Bounds from closed walks for the Hubbard model on a chain with four-rings and four sites per cell at n = 1

Spin-½ electrons move on an infinite one-dimensional lattice with sites A, B, C and D in each cell. Each cell's bonds, with the far end's cell offset in brackets, are of three types:
  α: A–D, with t = 1
  β: B–D, C–D, with t = 1
  γ: A–D(1), D–A(1), with t = 2
Coordination numbers are 3 for A, 1 for B and C, and 5 for D.

  H = −Σ_bonds t T_ij + Σ_sites U d_i,

with T_ij = Σ_σ (c†_iσ c_jσ + h.c.), n_i = n_i↑ + n_i↓ and d_i = n_i↑ n_i↓. Here U = 3. There is n = 1 electron per site, and e is the ground-state energy per site. What do closed walks prove about e and ⟨d⟩?

Bounds are rounded outwards (lower ones down, upper ones up). Gaps come from the printed bounds, as does the percentage after “at least”, which is rounded down.

The Langer–Mattis bound. The lattice is bipartite, with A, B and C on one side and D on the other, so averaging over particle–hole conjugation makes every ⟨n_iσ⟩ = ½. Then b_iσ = (2n_i,−σ − 1)c_iσ has {b, b†} = 1 and ⟨{c, b†}⟩ = 0, so c and b obey Pauli's principle as two orbitals would. Since d = (c†b + b†c)/4 + n_σ/2, H is quadratic in them apart from U/4 per site, and a level ε of the hopping matrix gives the block [[ε, 0.375], [0.375, 0]] for each spin. Filling the negative levels gives
  e ≥ 0.75 − avg √(ε² + 0.5625),
where avg is the mean over that matrix's spectrum. The Fermi sea in a staggered magnetic field ±Δ has ⟨d_i⟩ = ¼ − m_i², m_i being its staggered shift of ⟨n_i↑⟩. With |U|m² ≥ 2Δm − Δ²/|U|,
  e ≤ 0.75 + Δ²/3 − avg √(ε² + Δ²).

At wave number k the levels solve ε⁴ − (11 + 8 cos k + 8 cos 2k)ε² = 0. Let w count the walks of j steps to each site, weighted by the product of their t. Then Σw², averaged over the start, is M_2j = avg ε^2j.
  From A, by j:
    1: 2 on D(−1), D(1); 1 on D. Σw² = 9.
    2: 9 on A; 4 on A(−2), A(−1), A(1), A(2); 2 on B(−1), C(−1), B(1), C(1); 1 on B, C. Σw² = 163.
    3: 34 on D(−1), D(1); 27 on D; 12 on D(−2), D(2); 8 on D(−3), D(3). Σw² = 3457.
    4: 163 on A; 112 on A(−1), A(1); 96 on A(−2), A(2); 34 on 4 sites; 32 on A(−3), A(3); 27 on B, C; 16 on A(−4), A(4); 12 on 4 sites; 8 on 4 sites. Σw² = 79563.
    5: 698 on D(−1), D(1); 665 on D; 408 on D(−2), D(2); 272 on D(−3), D(3); 80 on D(−4), D(4); 32 on D(−5), D(5). Σw² = 1912377.
  From B (and likewise C), by j:
    1: 1 on D. Σw² = 1.
    2: 2 on A(−1), A(1); 1 on A, B, C. Σw² = 11.
    3: 11 on D; 4 on D(−2), D(−1), D(1), D(2). Σw² = 185.
    4: 34 on A(−1), A(1); 27 on A; 12 on A(−2), A(2); 11 on B, C; 8 on A(−3), A(3); 4 on B(−2), C(−2), B(−1), C(−1), B(1), C(1), B(2), C(2). Σw² = 3827.
    5: 185 on D; 120 on D(−1), D(1); 104 on D(−2), D(2); 32 on D(−3), D(3); 16 on D(−4), D(4). Σw² = 87217.
    6: 698 on A(−1), A(1); 665 on A; 408 on A(−2), A(2); 272 on A(−3), A(3); 185 on B, C; 120 on 4 sites; 104 on 4 sites; 80 on A(−4), A(4); 32 on 6 sites; 16 on 4 sites. Σw² = 2086811.
  From D, by j:
    1: 2 on A(−1), A(1); 1 on A, B, C. Σw² = 11.
    2: 11 on D; 4 on D(−2), D(−1), D(1), D(2). Σw² = 185.
    3: 34 on A(−1), A(1); 27 on A; 12 on A(−2), A(2); 11 on B, C; 8 on A(−3), A(3); 4 on B(−2), C(−2), B(−1), C(−1), B(1), C(1), B(2), C(2). Σw² = 3827.
    4: 185 on D; 120 on D(−1), D(1); 104 on D(−2), D(2); 32 on D(−3), D(3); 16 on D(−4), D(4). Σw² = 87217.
    5: 698 on A(−1), A(1); 665 on A; 408 on A(−2), A(2); 272 on A(−3), A(3); 185 on B, C; 120 on 4 sites; 104 on 4 sites; 80 on A(−4), A(4); 32 on 6 sites; 16 on 4 sites. Σw² = 2086811.
Carried on to j = 6, this gives M_2 = (9 + 2 × 1 + 11)/4 = 5.5, M_4 = (163 + 2 × 11 + 185)/4 = 92.5, M_6 = (3457 + 2 × 185 + 3827)/4 = 1913.5, M_8 = (79563 + 2 × 3827 + 87217)/4 = 43608.5, M_10 = 1043405.5 and M_12 ≈ 25648000. Numbers marked ≈ are rounded from exact fractions, which the later steps use.

In x = ε², the square root has negative even derivatives and positive odd ones. So Gauss's quadrature overestimates its mean, and Radau's, with an extra node at x = 0, underestimates it.
  One Gauss node, at M_2: e ≥ 0.75 − √(5.5 + 0.5625) ≥ −1.7123.
  One Radau node, at M_4/M_2 = 185/11 with weight M_2²/M_4 = 121/370, and Δ = 1.1: 0.75 + 121/300 − (249/370) × 1.1 − (121/370)√(185/11 + 1.21) gives e ≤ −0.9754.
More nodes are zeros of the orthogonal polynomials P_(j+1) = εP_j − a_j P_(j−1), with a_j = 5.5, 249/22, 5248/913, 95645/10209, 814396/213897, ≈9.4295. An equation with ≈ has rounded coefficients, and the nodes solve the exact one. Each sum is of weight × square root, and its bound is certified from unrounded values.
  Gauss, to M_6: 83x² − 1873x + 2624 = 0 at 1.50077 and 21.06550; 0.79559 × 1.43641 + 0.20441 × 4.65059 ≈ 2.09342, so e ≥ −1.3435.
  Radau, to M_8, Δ = 1.04: 123x² − 3928x + 23269 = 0 at 7.85690 and 24.07806; 0.56051 × 1.04000 + 0.31330 × 2.98973 + 0.12619 × 5.01594 ≈ 2.15257, so e ≤ −1.0420.
  Gauss, to M_10: x³ − 35.742x² + 275.1x − 120.37 ≈ 0 at 0.46532, 10.39735 and 24.87971; 0.64812 × 1.01381 + 0.24556 × 3.31057 + 0.10632 × 5.04403 ≈ 2.00630, so e ≥ −1.2563.
  Radau, to M_12, Δ = 1.02: x³ − 45.172x² + 576.23x − 1904.2 ≈ 0 at 5.14022, 14.52254 and 25.50911; 0.52508 × 1.02000 + 0.25255 × 2.48609 + 0.13386 × 3.94499 + 0.08851 × 5.15262 ≈ 2.14758, so e ≤ −1.0507.
Walks of 16 steps give −1.2344 ≤ e ≤ −1.0528, and of 24 steps give −1.2240 ≤ e ≤ −1.0532, and of 32 steps give −1.2231 ≤ e ≤ −1.0532, in <0.1 s. By Radau's rule the lower formula is at most −1.2230.

Anderson's bound instead spreads one cell of H − μN over equivalent terms of an operator h on the sites A0 A1 B1 C1 D1 A2, numbered from 1, and takes its lowest level over all particle numbers. Sites are named by position, so B1 is site B of cell 1. The best weights, at μ = 1.5, round to
  h = −T_25 − 2(T_35 + T_45)/2 − 4(T_15 + T_56)/2 + 3.11(d_1 + d_6)/2 − 0.11 d_2 + 6(d_3 + d_4)/2 + 3 d_5 − 1.56(n_1 + n_6)/2 + 0.06 n_2 − 3(n_3 + n_4)/2 − 1.5 n_5.
With 0, 1, 2, … electrons the lowest levels are about 0.00, −4.52, −8.26, −9.64, −10.83, −11.315, −11.311, −11.306, −10.83, −9.63, −8.25, −4.52, 0.00. The proved minimum gives e ≥ [−11.3150 + 1.5 × 4]/4 ≥ −1.3288. A separate certificate, not shown, has less rounded coefficients, and its own minimum over all particle numbers gives −1.3277.
Below, U varies, and the best bounds' gap is relative to |upper bound|.
U | Langer–Mattis | cluster | upper bound | gap
0.75 | −1.4578 | −1.5689 | −1.4090 | 3.5%
1.5 | −1.3724 | −1.4840 | −1.2802 | 7.2%
3 | −1.2231 | −1.3277 | −1.0532 | 16%
6 | −0.9897 | −1.0658 | −0.7323 | 35%
12 | −0.6942 | −0.7111 | −0.4271 | 63%
The cluster is better in no row. At large U the two formulas tend to −11/|U| and −5.5/|U|.

At U = 3, a matrix-product state of bond dimension 100 improves the upper bound to −1.1345, so at least 47% of the gap between the two 32-step bounds lies on the upper side. Thus −1.2231 ≤ e ≤ −1.1345. The lower bound comes from walks of 32 steps, by a separate certificate that is not shown. Since e is concave in U with slope ⟨d⟩, the chord to U = 12 gives ⟨d⟩ ≥ (−0.6942 + 1.1345)/9 ≥ 0.048, and that to U = 0.75 gives ⟨d⟩ ≤ (−1.1345 + 1.4578)/2.25 ≤ 0.144. Uncertified, the lower formula's slope is 0.091, and the best trial state has 0.117.